Is there a complete gap above band 8 of a face-centred cubic lattice with space group F4̄3c?

An atom in the infinite continuum has H = −∇² + V with

V = 20 sin 2x sin 2y sin 2z − 5 (sin 5x sin 3y sin z − sin 5x sin y sin 3z + cyclic).

Lengths are in units of a/2π and energies of (2πħ/a)²/2m, for a cube of side a. Reciprocal vectors G = (h, j, l) have integer entries that are all even or all odd, and |G|² = h² + j² + l². Bound Δ = min E₉(k) − max E₈(k), over the whole Brillouin zone of the primitive cell. “+ cyclic” adds the two images, under x → y → z → x, of all the terms before it in its sum.

Bounds are rounded outwards (lower ones down, upper ones up), and squared distances are rounded up. Percentages and bounds on Δ come from the printed numbers, unless marked “before rounding” or “by slope”.

Term by term V ≥ −(20×1 + 5×6) = −50, and subdividing the cell proves V ≥ v = −20.1. Treated as separate oscillators (uncertified), the wells give Δ ≈ 6.4.

well at (in units of π) | per primitive cell | V | curvatures κ | quanta √(2κ) | lowest level
(1/4, 1/4, 3/4) | 8 | −20.0 | 80.0, 80.0, 80.0 | 12.6, 12.6, 12.6 | −1.1
(0.15, 0.28, 0.60) | 24 | −18.3 | 27.6, 135, 271 | 7.43, 16.4, 23.3 | 5.3

Symmetry and time reversal leave 1/48 of the zone, a polyhedron with corners Γ = (0, 0, 0), L = (1/2, 1/2, 1/2), X = (1, 0, 0), U = (1, 1/4, 1/4), K = (3/4, 3/4, 0) and W = (1, 1/2, 0), where |k|² ≤ 5/4. Plane waves up to a cutoff give upper bounds. On the rest H(k) ≥ d(G) = (|G| − |k|max)² − 20.1. If every d exceeds 2.9, subtracting Σ V|G⟩⟨G|V/(d − 2.9) over them (Schur) gives a lower matrix, whose levels below 2.9 are lower bounds at every k. Where a coarse search puts the edges, the two matrices give:

G² up to | waves | least d | E₈ at (7/8, 5/8, 0) | E₉ at Γ
8 | 27 | (√11 − 1.12)² − 20.1 ≈ −15.3 | ≤ 1.61, no lower bound | ≤ 4.01, no lower bound
16 | 65 | (√19 − 1.12)² − 20.1 ≈ −9.6 | ≤ −1.10, no lower bound | ≤ 3.92, no lower bound
27 | 169 | (√32 − 1.12)² − 20.1 ≈ 0.5 | ≤ −3.09, no lower bound | ≤ 2.23, no lower bound
40 | 283 | (√43 − 1.12)² − 20.1 ≈ 9.5 | [−4.38, −3.46] | [0.26, 2.00]
56 | 459 | (√59 − 1.12)² − 20.1 ≈ 22.9 | [−3.86, −3.68] | [1.54, 1.79]

With 459 waves, the symmetry points and corners show that Δ ≤ 1.79 + 3.86 = 5.65:

k | levels for V = 0 | lower bands, roughly | E₈ | E₉
Γ | 0, 3 (×8) | −4.7, −4.0, −4.0, −4.0, −3.9, −3.6, −3.6 | [−3.87, −3.62] | [1.54, 1.79]
L | 3/4 (×2), 11/4 (×6), 19/4 (×6) | −4.4, −4.4, −3.8, −3.8, −3.8, −3.8, −3.8 | [−3.93, −3.75] | [1.95, 2.21]
X | 1 (×2), 2 (×4), 5 (×8) | −4.3, −4.2, −4.0, −4.0, −4.0, −3.9, −3.6 | [−3.86, −3.60] | [2.15, 2.50]
W | 5/4 (×4), 13/4 (×4), 21/4 (×8) | −4.2, −4.2, −4.1, −4.1, −3.7, −3.7, −3.7 | [−3.89, −3.68] | [2.22, 2.52]
U | 9/8 (×3), 17/8 (×2), 25/8, 33/8 (×4) | −4.2, −4.2, −4.2, −3.9, −3.9, −3.8, −3.7 | [−3.90, −3.64] | [2.12, 2.46]

In between, use that H(k) − |k|² is affine in k. Cut the domain into eight cells and freeze the eight lowest states of each centre. Their top Ritz value is at least E₈ and convex in k, so the corners prove E₈ ≤ −3.19:

corners (worst 6 cells) | top Ritz value there
Γ, L, K, (1/2, 1/4, 0) | −3.19, −3.54, −3.38, −3.58
Γ, X, (1/2, 1/8, 1/8), (1/2, 1/4, 0) | −3.21, −3.33, −3.61, −3.59
Γ, L, (1/2, 1/8, 1/8), (1/2, 1/4, 0) | −3.32, −3.50, −3.59, −3.56
(1/2, 1/4, 0), L, K, W | −3.47, −3.51, −3.56, −3.55
(1/2, 1/4, 0), X, U, W | −3.47, −3.48, −3.58, −3.57
(1/2, 1/4, 0), L, U, W | −3.48, −3.53, −3.54, −3.53

For E₉, cut the domain afresh, and in each cell add to the lower matrix a large multiple of the projector on the centre's eight lowest states. That has rank eight, so the least eigenvalue μ is still at most E₉. For any point c, μ − |k − c|² is concave in k, so its least value at the corners bounds the whole cell. With rounded entries this gives E₉ ≥ 1.23:

corners (worst 6 cells) | μ there | c | squared distance to c | least difference
Γ, X, (1/2, 1/8, 1/8), (1/2, 1/4, 0) | 1.25, 2.14, 1.76, 1.78 | (0.05, 0, 0) | 0.01, 0.91, 0.24, 0.27 | 1.23
Γ, L, K, (1/2, 1/4, 0) | 1.27, 1.87, 2.11, 1.77 | (0.1, 0.1, 0) | 0.02, 0.57, 0.85, 0.19 | 1.25
Γ, L, (1/2, 1/8, 1/8), (1/2, 1/4, 0) | 1.36, 1.91, 1.76, 1.77 | (0.07, 0.07, 0.07) | 0.02, 0.56, 0.20, 0.23 | 1.34
(1/2, 1/4, 0), L, K, W | 1.75, 1.77, 2.18, 2.19 | (0.5, 0.37, 0.23) | 0.07, 0.09, 0.26, 0.32 | 1.68
(1/2, 1/4, 0), L, U, W | 1.76, 1.79, 2.08, 2.17 | (0.5, 0.36, 0.23) | 0.07, 0.10, 0.27, 0.33 | 1.69
(1/2, 1/8, 1/8), L, U, (1/2, 1/4, 0) | 1.75, 1.86, 2.09, 1.76 | (0.5, 0.28, 0.2) | 0.03, 0.14, 0.26, 0.05 | 1.71

Conversely, E₈ ≥ −3.86 at X and E₉ ≤ 1.79 at Γ, so Δ ≤ 5.65. The slack is the distance to that, as a share of its size. Now bisect the worst cell repeatedly, each half keeping its parent's bound if that is better. Here the corner values and distances aren't rounded. For comparison, the last column uses only that √(E + 20.1) has slope at most 1 in k, with at least as many cells.

cells | max E₈ ≤ | min E₉ ≥ | Δ ≥ | slack | time | Δ ≥, by slope
3 + 3 | −2.81 | 0.96 | 3.77 | 33% | 1.9 s | −7.97
8 + 8 | −3.19 | 1.25 | 4.44 | 21% | 6.7 s | −4.82
40 + 40 | −3.52 | 1.53 | 5.05 | 11% | 35 s | 0.18

So 5.05 ≤ Δ ≤ 5.65, and the gap is complete. Before rounding, the cutoff's uncertainty in the two levels behind the upper bound makes up 85% of this interval. The cells that could still hold the edges are too spread out to locate them.

The same proof at other depths gives:

V scaled by | max E₈ | min E₉ | Δ
0.25 | [3.44, 3.50] | [3.35, 3.38] | [−0.15, −0.06]
0.5 | [1.35, 1.47] | [3.16, 3.29] | [1.69, 1.94]
0.75 | [−1.07, −0.94] | [2.66, 2.73] | [3.60, 3.80]
1 | [−3.86, −3.52] | [1.53, 1.79] | [5.05, 5.65]

The gap opens between 0.25 and 0.5 times this depth.